Density-matrix bounds for hydroxylamine (H₂NOH) as the N–O bond stretches, (4e, 4o)

The model geometry is Cs, with these bond lengths in Å: N–O 1.41; N–H1, N–H2 1.02; O–H3 0.96. Angles: H1–N–O 105°, H3–O–N 104°. Dihedral: H1–N–O–H3 124°. From there N–O is set to r = 1.2, 1.41, 1.7, 2, 2.4, 2.8 and 3.5 Å, the pieces moving rigidly. At each point H is the Coulomb Hamiltonian of 4 electrons in the 4 natural orbitals of a ¹A′ CASSCF/cc-pVDZ solution, with 7 inner orbitals (5 a′, 2 a″) kept full. This finite model is defined by its integrals in double precision, and its lower bounds say nothing about the continuum.

Orbitals at 1.41 Å (Cs labels; main atomic weights):
1 (a′): σ(O–H3); O 2p 64%, H3 1s 29%
2 (a′): σ(N–O); O 2p 54%, N 2p 40%
3 (a′): σ*(N–O); N 2p 45%, O 2p 34%
4 (a′): σ*(O–H3); H3 1s 59%, O 2p 23%, non-valence 10%

E(r) is H's lowest singlet eigenvalue, in millihartree (mEh) from −130.997 hartree. The correlation energy will mean its depth below the restricted Hartree–Fock solution of H that is reached from Φ, the closed-shell determinant of these orbitals with most weight in that state. How do the lower bounds hold up along this path, and do MP2 or coupled cluster fall below them?

Energy bounds are rounded outwards (lower ones down, upper ones up), and MP2, CCSD and CCSD(T) energies towards E. The bounds' gaps, and the percentages that follow, come from the printed numbers, and are rounded up where marked ≤.

⟨H⟩ is linear in the one- and two-electron density matrices (the moments), so its minimum under conditions that every state obeys is a lower bound, here certified in interval arithmetic. The minimizing moments are called the optimum. With annihilators a, occupations n = a†a and their total N, ⟨B†B⟩ ≥ 0 for any linear combination B of monomials aa (D), a†a† (Q) or a†a (G). For aaa (T1) or a†aa (T2), the three-electron terms cancel in ⟨B†B + BB†⟩ ≥ 0. The moments are spin-invariant, and obey the sum rules ⟨X(N − 4)⟩ = ⟨XS_z⟩ = 0 for X = 1 or a†a.

Full CI gives the trial state Ψ (¹A′), which is numerically exact, so the gaps below are the lower bounds' own slack.
r | natural occupations | weight of Φ | correlation energy | E ≤
1.2 Å | 1.98 1.98 0.02 0.02 | 0.98 | 48.1 | −2.746
1.41 Å | 1.98 1.96 0.04 0.02 | 0.97 | 59.7 | −59.373
1.7 Å | 1.98 1.89 0.11 0.02 | 0.94 | 83.1 | −40.481
2 Å | 1.98 1.72 0.28 0.02 | 0.85 | 122 | −9.018
2.4 Å | 1.98 1.40 0.60 0.02 | 0.69 | 189 | 10.814
2.8 Å | 1.98 1.20 0.80 0.02 | 0.59 | 242 | 16.745
3.5 Å | 1.98 1.06 0.94 0.02 | 0.52 | 295 | 19.801

Lower bounds, with each gap as a share of the correlation energy:
r | DQ | DQG | DQG+T1 | DQG+T1+T2
1.2 Å | −81.7 (164%) | −4.057 (2.7%) | −2.907 (0.33%) | −2.772 (0.054%)
1.41 Å | −158.0 (165%) | −61.168 (3.0%) | −59.642 (0.45%) | −59.425 (0.087%)
1.7 Å | −147.6 (129%) | −43.00 (3.0%) | −40.811 (0.40%) | −40.528 (0.057%)
2 Å | −113.7 (86%) | −11.69 (2.2%) | −9.245 (0.19%) | −9.054 (0.030%)
2.4 Å | −97.5 (57%) | 8.49 (1.2%) | 10.723 (0.048%) | 10.800 (0.0074%)
2.8 Å | −95.4 (46%) | 15.031 (0.71%) | 16.707 (0.016%) | 16.741 (0.0017%)
3.5 Å | −96.5 (39%) | 18.887 (0.31%) | 19.792 (0.0031%) | 19.800 (≤ 0.00034%)
mean seconds | 0.04 | 0.07 | 0.08 | 0.2

Next is the DQG optimum, uncertified. An eigenvalue is the least value of a condition's mean square over B with coefficients of norm 1 (– if above −10⁻⁵).
r | DQG gap | largest difference from Ψ's occupations | T1 eigenvalue | T2 eigenvalue | gap closed by T1
1.2 Å | 1.311 | 0.0008 | −0.0017 | −0.0029 | 88%
1.41 Å | 1.795 | 0.0015 | −0.0024 | −0.0042 | 85%
1.7 Å | 2.519 | 0.0030 | −0.0033 | −0.0059 | 87%
2 Å | 2.672 | 0.0025 | −0.0038 | −0.0067 | 92%
2.4 Å | 2.324 | 0.0037 | −0.0047 | −0.0082 | 96%
2.8 Å | 1.714 | 0.014 | −0.0045 | −0.0080 | 98%
3.5 Å | 0.914 | 0.019 | −0.0043 | −0.0074 | 99.0%

At 1.41 Å, Ψ has the leading weights |2200⟩ 0.971, |2020⟩ 0.015, |0202⟩ 0.0086 (digits are occupations of that point's natural orbitals, in order). The DQG optimum violates T1, for example on orbitals 1 [σ(O–H3)], 2 [σ(N–O)], 3 [σ*(N–O)] and 4 [σ*(O–H3)]. Take B₁ = a₄↑a₃↑a₂↓ and B₂ = a₄↓a₄↑a₁↑ (braces are anticommutators).
rounded mean of | Ψ | DQG
{B₁†, B₁} = n₂↓n₃↑n₄↑ + (1−n₂↓)(1−n₃↑)(1−n₄↑) = 1 − n₂↓ − n₃↑ − n₄↑ + n₂↓n₃↑ + n₂↓n₄↑ + n₃↑n₄↑ | 0.0011 | 0.0010
{B₂†, B₂} = n₁↑n₄↑n₄↓ + (1−n₁↑)(1−n₄↑)(1−n₄↓) | 0.0003 | 0.0001
{B₁†, B₂} = −[n₄↑ + (1−n₄↑)]a†₂↓a†₃↑a₄↓a₁↑ = −a†₂↓a†₃↑a₄↓a₁↑ | −0.0004 | −0.0017
In the last column the cross term's size exceeds the Cauchy–Schwarz limit √(0.0010×0.0001) = 0.0003. For B = B₁ + B₂, ⟨B†B + BB†⟩ = 0.0010 + 0.0001 − 2×0.0017 = −0.0023, against 0.0006 in Ψ. Alone, this 2×2 block gives E ≥ −60.996, closing 9.6% of the gap.

At 2 Å, where the DQG gap is largest in mEh, Ψ has the leading weights |2200⟩ 0.848, |2020⟩ 0.138, |0202⟩ 0.0083. The DQG optimum violates T1, for example on orbitals 1 [σ(O–H3)], 2 [σ(N–O)], 3 [σ*(N–O)] and 4 [σ*(O–H3)]. Take B₁ = a₄↑a₂↓a₂↑ and B₂ = a₃↑a₂↓a₁↑.
rounded mean of | Ψ | DQG
{B₁†, B₁} = n₂↑n₂↓n₄↑ + (1−n₂↑)(1−n₂↓)(1−n₄↑) = 1 − n₂↑ − n₂↓ − n₄↑ + n₂↑n₂↓ + n₂↑n₄↑ + n₂↓n₄↑ | 0.1467 | 0.1445
{B₂†, B₂} = n₁↑n₂↓n₃↑ + (1−n₁↑)(1−n₂↓)(1−n₃↑) | 0.0021 | 0.0015
{B₁†, B₂} = [n₂↓ + (1−n₂↓)]a†₂↑a†₄↑a₃↑a₁↑ = a†₂↑a†₄↑a₃↑a₁↑ | 0.0151 | 0.0204
In the last column the cross term's size exceeds the Cauchy–Schwarz limit √(0.1445×0.0015) = 0.0147. For B = B₁ − 5B₂, ⟨B†B + BB†⟩ = 0.1445 + 25×0.0015 − 10×0.0204 = −0.0220, against 0.0482 in Ψ. Alone, this 2×2 block gives E ≥ −11.29, closing 15% of the gap.

That optimum also violates T2, for example on orbitals 1 [σ(O–H3)], 2 [σ(N–O)], 3 [σ*(N–O)] and 4 [σ*(O–H3)]. Take B₁ = a†₁↓a₄↓a₂↑ and B₂ = a†₂↓a₃↓a₂↑.
rounded mean of | Ψ | DQG
{B₁†, B₁} = (1−n₁↓)n₂↑n₄↓ + n₁↓(1−n₂↑)(1−n₄↓) = n₁↓ − n₁↓n₂↑ − n₁↓n₄↓ + n₂↑n₄↓ | 0.1471 | 0.1443
{B₂†, B₂} = n₂↑(1−n₂↓)n₃↓ + (1−n₂↑)n₂↓(1−n₃↓) | 0.0025 | 0.0012
{B₁†, B₂} = −[n₂↑ + (1−n₂↑)]a†₂↓a†₄↓a₃↓a₁↓ = −a†₂↓a†₄↓a₃↓a₁↓ | −0.0151 | −0.0204
In the last column the cross term's size exceeds the Cauchy–Schwarz limit √(0.1443×0.0012) = 0.0132. For B = B₁ + 5B₂, ⟨B†B + BB†⟩ = 0.1443 + 25×0.0012 − 10×0.0204 = −0.0297, against 0.0586 in Ψ. Alone, this 2×2 block gives E ≥ −11.34, closing 13% of the gap.

At 3.5 Å, Ψ has the leading weights |2200⟩ 0.523, |2020⟩ 0.465, |0202⟩ 0.0055. The DQG optimum violates T1, for example on orbitals 1 [σ(O–H3)], 2 [σ(N–O)], 3 [σ*(N–O)] and 4 [σ*(O–H3)]. Take B₁ = a₄↓a₄↑a₂↑ and B₂ = a₄↑a₃↓a₁↑.
rounded mean of | Ψ | DQG
{B₁†, B₁} = n₂↑n₄↑n₄↓ + (1−n₂↑)(1−n₄↑)(1−n₄↓) = 1 − n₂↑ − n₄↑ − n₄↓ + n₂↑n₄↑ + n₂↑n₄↓ + n₄↑n₄↓ | 0.4706 | 0.4631
{B₂†, B₂} = n₁↑n₃↓n₄↑ + (1−n₁↑)(1−n₃↓)(1−n₄↑) | 0.0010 | 0.0000
{B₁†, B₂} = −[n₄↑ + (1−n₄↑)]a†₂↑a†₄↓a₃↓a₁↑ = −a†₂↑a†₄↓a₃↓a₁↑ | 0.0170 | 0.0242
In the last column B₂ has a mean square of about zero, which by Cauchy–Schwarz leaves no room for such a cross term. For B = B₁ − 12B₂, ⟨B†B + BB†⟩ = 0.4631 + 144×0.0000 − 24×0.0242 = −0.1177, against 0.2066 in Ψ. Alone, this 2×2 block gives E ≥ 19.133, closing 27% of the gap.

MP2, CCSD (iterated from the CISD amplitudes) and CCSD(T) are floating-point values for the same H, on the restricted Hartree–Fock solution that Φ relaxes to. A value below a lower bound is marked with the first rung that shows it. Unmarked values lie above E.
r | HOMO–LUMO gap (hartree) | MP2 | CCSD | CCSD(T)
1.2 Å | 1.56 | 8.6 | −2.689 | −2.708
1.41 Å | 1.27 | −44.2 | −59.252 | −59.286
1.7 Å | 0.79 | −15.1 | −40.25 | −40.289
2 Å | 0.52 | 35.3 | −8.70 | −8.73
2.4 Å | 0.34 | 80.2 | 11.06 | 11.03
2.8 Å | 0.25 | 87.4 | 16.813 | 16.629 < DQG+T1
3.5 Å | 0.17 | 43.4 | 19.674 < DQG+T1 | 18.96 < DQG+T1
CCSD(T) is below this H's exact energy at 2.8 Å and 3.5 Å, at 3.5 Å by at least 19.800 − 18.96 = 0.84 mEh (0.28% of the correlation energy). CCSD is below this H's exact energy at 3.5 Å, by at least 19.800 − 19.674 = 0.126 mEh (0.043% of the correlation energy).

One point's lower bound and another's upper bound enclose E(3.5 Å) − E(1.41 Å), which the trial energies put at 79.174.
conditions | at least | at most | width over that
DQG | 18.887 − (−59.373) = 78.26 | 19.801 − (−61.168) = 80.969 | 3.4%
DQG+T1 | 19.792 − (−59.373) = 79.165 | 19.801 − (−59.642) = 79.443 | 0.35%
DQG+T1+T2 | 19.800 − (−59.373) = 79.173 | 19.801 − (−59.425) = 79.226 | 0.067%
DQG proves that 1.41 Å is the lowest of these points in this orbital space, whereas DQ cannot rule out 1.2 Å, 1.7 Å, 2 Å, 2.4 Å, 2.8 Å or 3.5 Å.